Sharing out the kinetic energy in H₆⁵⁺ as a piece of the face-centred cubic lattice

Nuclei 1–6, each of charge 1, are fixed at (0,1,0), (1,0,0), (1,1,1), (2,1,0), (2,2,1) and (3,1,1), in units of 2/√2. An electron in ℝ³, at distances r₁, …, r₆ from them, has H = −½Δ − 1/r₁ − … − 1/r₆ in atomic units. How well do fragments of fewer than 6 nuclei bound its ground energy E from below?

Bounds are rounded outwards (lower ones down, upper ones up). Gaps, and the percentages of them closed, come from the printed bounds.

The point group Ci makes the sites within {1,6}, {2,5} and {3,4} equivalent. The distances are
site | to 1 | to 2 | to 3 | to 4 | to 5 | to 6
1 | 0 | 2 | 2 | 2.83 | 3.46 | 4.47
2 | 2 | 0 | 2 | 2 | 3.46 | 3.46
3 | 2 | 2 | 0 | 2 | 2 | 2.83

If H is an average of Hamiltonians with charges on fewer sites, E is at least the average of their ground energies, since H's ground state is a trial state for each of these fragments. If each fragment's weight is shared among its images under Ci, it's enough to match the total charges 2 on {1,6}, 2 on {2,5} and 2 on {3,4}. Single atoms do best with charge 6 each and the weights 1/3, 1/3 and 1/3, which gives E ≥ −18. For more sites, a search with linear programs picks weights, and charges in steps of 0.5. Beyond pairs it skips some sets of sites, favouring the most spread out. Pairs are certified in spheroidal coordinates, larger fragments by Birman–Schwinger.

With nearest-neighbour pairs:
−½Δ − 3/r₁ − 3/r₂ (sites 2 apart) ≥ −6.108, weight 2/3
−½Δ − 3/r₃ − 3/r₄ (sites 2 apart) ≥ −6.108, weight 1/3
The charges add up: (2/3)(3) = 2 on {1,6}; (2/3)(3) = 2 on {2,5}; (1/3)(6) = 2 on {3,4}. So E ≥ −(2/3)(6.108) − (1/3)(6.108) ≥ −6.108.

With all pairs:
−½Δ − 3/r₁ − 3/r₄ (sites 2.83 apart) ≥ −5.577, weight 2/3
−½Δ − 3/r₂ − 3/r₅ (sites 3.46 apart) ≥ −5.371, weight 1/3
The charges add up: (2/3)(3) = 2 on {1,6}; (1/3)(6) = 2 on {2,5}; (2/3)(3) = 2 on {3,4}. So E ≥ −(2/3)(5.577) − (1/3)(5.371) ≥ −5.509.

With triples:
−½Δ − 2/r₁ − 2/r₄ − 2/r₅ (sites 2.83, 3.46, 2 apart) ≥ −3.868, weight 1
Its images average to H, so E ≥ −3.868.

With quadruples:
−½Δ − 1.5/r₁ − 1.5/r₂ − 1.5/r₅ − 1.5/r₆ (sites 2, 3.46, 4.47, 3.46, 3.46, 2 apart) ≥ −2.952, weight 1/3
−½Δ − 1.5/r₁ − 1.5/r₃ − 1.5/r₄ − 1.5/r₆ (sites 2, 2.83, 4.47, 2, 2.83, 2 apart) ≥ −3.403, weight 1/3
−½Δ − 1.5/r₂ − 1.5/r₃ − 1.5/r₄ − 1.5/r₅ (sites 2, 2, 3.46, 2, 2, 2 apart) ≥ −3.723, weight 1/3
The charges add up: (1/3)(3) + (1/3)(3) = 2 on {1,6}; (1/3)(3) + (1/3)(3) = 2 on {2,5}; (1/3)(3) + (1/3)(3) = 2 on {3,4}. So E ≥ −(1/3)(2.952) − (1/3)(3.403) − (1/3)(3.723) ≥ −3.360.

All 6 nuclei together, with 10 Sturmian shells each, give −3.1058 ≤ E ≤ −3.0980 in 2.6 s. Gaps are measured from −3.0980.
fragments | site sets tried | lower | gap/(−E) | previous gap closed | added time
atoms | 3 | −18 | 481% | – | –
nearest-neighbour pairs | 4 | −6.108 | 97% | 80% | 90 ms
all pairs | 8 | −5.509 | 78% | 20% | 0.2 s
triples | 8 | −3.868 | 25% | 68% | 8.8 s
quadruples | 8 | −3.360 | 8.5% | 66% | 13 s

By weight, the chosen pairs are 3.04 apart, against 2.57 over all 15 pairs. Searching again without one pair and its equivalents takes −5.509 to −5.617 for {2,5} and −5.551 for {1,4}. The pair bound lets each fragment choose its own state, with these uncertified moments:
state | ⟨−½Δ⟩ | ⟨1/r⟩ at 1,6 | ⟨1/r⟩ at 2,5 | ⟨1/r⟩ at 3,4
{1,4}, charges 3, 3 | 4.41 | 1.66 | – | 1.66
{2,5}, charges 3, 3 | 4.48 | – | 1.64 | –
all 6 | 0.66 | 0.465 | 0.591 | 0.827
On average they pay 4.43 of kinetic energy for 9.94 of attraction, where the real state pays 0.66 for 3.8.

The nuclei repel by at least 6.296, so the −6.108 from nearest-neighbour pairs, unlike the atoms' bound, puts this geometry above −0.5, the energy of hydrogen and 5 distant bare nuclei.